Moment hierarchy for the transverse-field Ising antiferromagnet on the simplex-decorated martini lattice, J = (1, 1, 1, 1, 1), h = 0.3

Spins 1/2 with Pauli matrices X, Y, Z sit on the infinite martini lattice with every site replaced by a fully connected group of sites, one for each of its bonds. Its 2D cell has twelve sites (A1 to A3, B1 to B6, C1 to C3), and C2(0,−1) is C2 shifted by (0,−1) cells. Each cell's 18 bonds form five symmetry classes:
class 1, J₁ = 1: A1–B1, A1–B3, A2–B2, A2–B4, A3–B5, A3–B6 (making three-site paths)
class 2, J₂ = 1: B1–B3, B2–B4, B5–B6 (making dimers)
class 3, J₃ = 1: C1–C2, C1–C3, C2–C3 (making triangles)
class 4, J₄ = 1: B1–B2, B3–B5, B4–B6 (making dimers)
class 5, J₅ = 1: A1–C2(0,−1), A2–C1, A3–C3(−1,0) (making dimers)
H = Σ J ZᵢZⱼ − h Σ Xᵢ counts each bond once, with h = 0.3. Bound the ground-state energy per site, e.

Bounds and proved ranges are rounded outwards (lower ends down, upper ends up). Gaps and percentages come from the printed numbers.

Let z₁, z₂, z₃, z₄, z₅ be the means of ⟨ZZ⟩ over each class and x(A), x(B), x(C) those of ⟨X⟩ over each letter's sites. Then e = 0.5 z₁ + 0.25 z₂ + 0.25 z₃ + 0.25 z₄ + 0.25 z₅ − 0.075 x(A) − 0.15 x(B) − 0.075 x(C). A site's X term anticommutes with its half of its bonds, of norm 1.5 at an A site, 1.5 at a B site and 1.5 at a C site. Their squares add, so e ≥ −(1/4)√(0.3² + 1.5²) − (1/2)√(0.3² + 1.5²) − (1/4)√(0.3² + 1.5²) ≥ −1.5298.

Any state bounds e from above. These repeat a unit along the given cell vectors, perhaps with commuting or disjoint gates on top, so that interval arithmetic can evaluate them on the infinite lattice.
optimized unit | repeated by | e ≤
twelve unentangled spins | (1,0) (0,1) | −0.8677
twelve spins with 18 commuting gates exp(−iθSᶻSᶻ), one a bond, in local axes | (1,0) (0,1) | −0.8786
one 15-site and one 9-site cluster | (1,0) (1,−2) | −0.8807
one 15-site and one 9-site cluster joined by four 4-site gates | (1,0) (1,−2) | −0.8833

The matrix ⟨P†Q⟩ over any list of operators is positive semidefinite in every state. A ground state averaged over symmetries keeps its energy, so entries can be equated under translations and 6 point operations, and many vanish or coincide by spin symmetries and time reversal. Optimizing over the remaining entries, or moments, is a semidefinite program, whose dual certificate is verified in interval arithmetic. Lists are centred on A1, B1 and C1, with 1 included, and reach is the sum of an operator's sites' distances from the centre, in bonds. For example, with A1, B1, C2(0,−1), B3 as sites 0 to 3, the matrix's real part includes
P \ Q | Z₀ | Z₁ | Z₂ | Z₃ | iY₀
Z₀ | 1 | z₁ | z₅ | z₁ | x(A)
Z₁ | z₁ | 1 | ⟨Z₁Z₂⟩ | z₂ | 0
Z₂ | z₅ | ⟨Z₁Z₂⟩ | 1 | ⟨Z₁Z₂⟩ | 0
Z₃ | z₁ | z₂ | ⟨Z₁Z₂⟩ | 1 | 0
iY₀ | x(A) | 0 | 0 | 0 | 1

rung | operators added (how many at each centre) | moments | e ≥ | relative gap to −0.8833 | seconds
1 | X, Y, Z to reach 1 (12+12+12); H's own bond strings to reach 1 (3+3+3) | 41 | −1.0372 | 17% | <0.1
2 | X, Y, Z to reach 2 (24+24+24); H's own bond strings to reach 6 (18+17+17) | 205 | −0.9119 | 3.2% | <0.1
3 | other Pauli strings on bonds to reach 2 (32+32+32) | 480 | −0.8937 | 1.2% | 0.2
4 | products of spins two steps apart to reach 2 (54+54+54) | 1002 | −0.8910 | 0.87% | 0.6
5 | three-spin products to reach 2 (81+81+81) | 1347 | −0.8899 | 0.75% | 2
6 | X, Y, Z to reach 3 (42+39+42); other Pauli strings on bonds to reach 4 (72+72+72); three-spin products to reach 3 (189+189+189) | 4283 | −0.8888 | 0.62% | 24
Three-spin products live on connected triples.

Starting from rung 5's −0.8899, each group of operators is either dropped or extended by one shell, and the extensions' gains were used to choose rung 6:
operators | e ≥ if dropped | next reach (how many) | moments | e ≥ if extended
X, Y, Z | −0.8900 | 3 (42+39+42) | 2180 | −0.8896
H's own bond strings | −0.8914 | 7 (24+22+25) | 1753 | −0.8899
other Pauli strings on bonds | −0.8901 | 3 (64+64+64) | 2223 | −0.8895
products of spins two steps apart | −0.8907 | 3 (72+72+72) | 1683 | −0.8898
three-spin products | −0.8910 | 3 (189+189+189) | 2732 | −0.8891
Dropping H's own bond strings costs most, 0.0015 or 23% of that rung's gap. Of the extensions that were run, that of three-spin products gains most, 0.0008 or 12% of that rung's gap. Adding other Pauli strings on bonds gained 0.0182 at first, but only 0.0002 of that is lost by dropping them now.

Rung 6 raises the −1.5298 found by hand to −0.8888, with a separate certificate that isn't printed. So −0.8888 ≤ e ≤ −0.8833, which is 0.0156 to 0.0211 below the unentangled state's −0.8677. Diagonalizing 12 sites with periods (1,0) (0,1) gives an uncertified −0.8876. Minimizing and maximizing a mean under rung 5 and e ≤ −0.8833 bounds it too.
symmetry-averaged mean | rung 6, uncertified | best trial state | proved range
z₁ | −0.339 | −0.370 | −0.643 to −0.029
z₂ | −0.309 | −0.248 | −0.930 to 0.297
z₃ | −0.329 | −0.328 | not run
z₄ | −0.910 | −0.911 | not run
z₅ | −0.911 | −0.923 | not run
x(A) | 0.347 | 0.294 | not run
x(B) | 0.349 | 0.341 | not run
x(C) | 0.348 | 0.302 | 0.170 to 0.523
ZZ on A1–C1(0,−1) (2 steps) | 0.324 | not run | 0.268 to 0.337
ZZ on A1–B2 (2 steps) | 0.333 | not run | 0.011 to 0.643
ZZ on A1–A2(0,−1) (3 steps) | −0.320 | not run | −0.361 to −0.198
ZZ on A1–B4 (3 steps) | 0.0001 | not run | not run
ZZ on A1–B4(0,−1) (4 steps) | 0.193 | not run | not run

At other values of h, rung 5 and a state with commuting gates, its repeating unit and angles chosen afresh for each row, give these bounds, beside some of the rung's uncertified means:
h | e ≥ | e ≤ | relative gap | x(A) | x(B) | x(C) | ZZ on A1–C1(0,−1)
0.1 | −0.8400 | −0.8385 | 0.18% | 0.13 | 0.13 | 0.13 | 0.33
0.5 | −0.9781 | −0.9516 | 2.8% | 0.52 | 0.52 | 0.51 | 0.30
0.7 | −1.0935 | −1.0524 | 3.9% | 0.63 | 0.63 | 0.63 | 0.27
1.1 | −1.3800 | −1.3305 | 3.7% | 0.78 | 0.79 | 0.79 | 0.20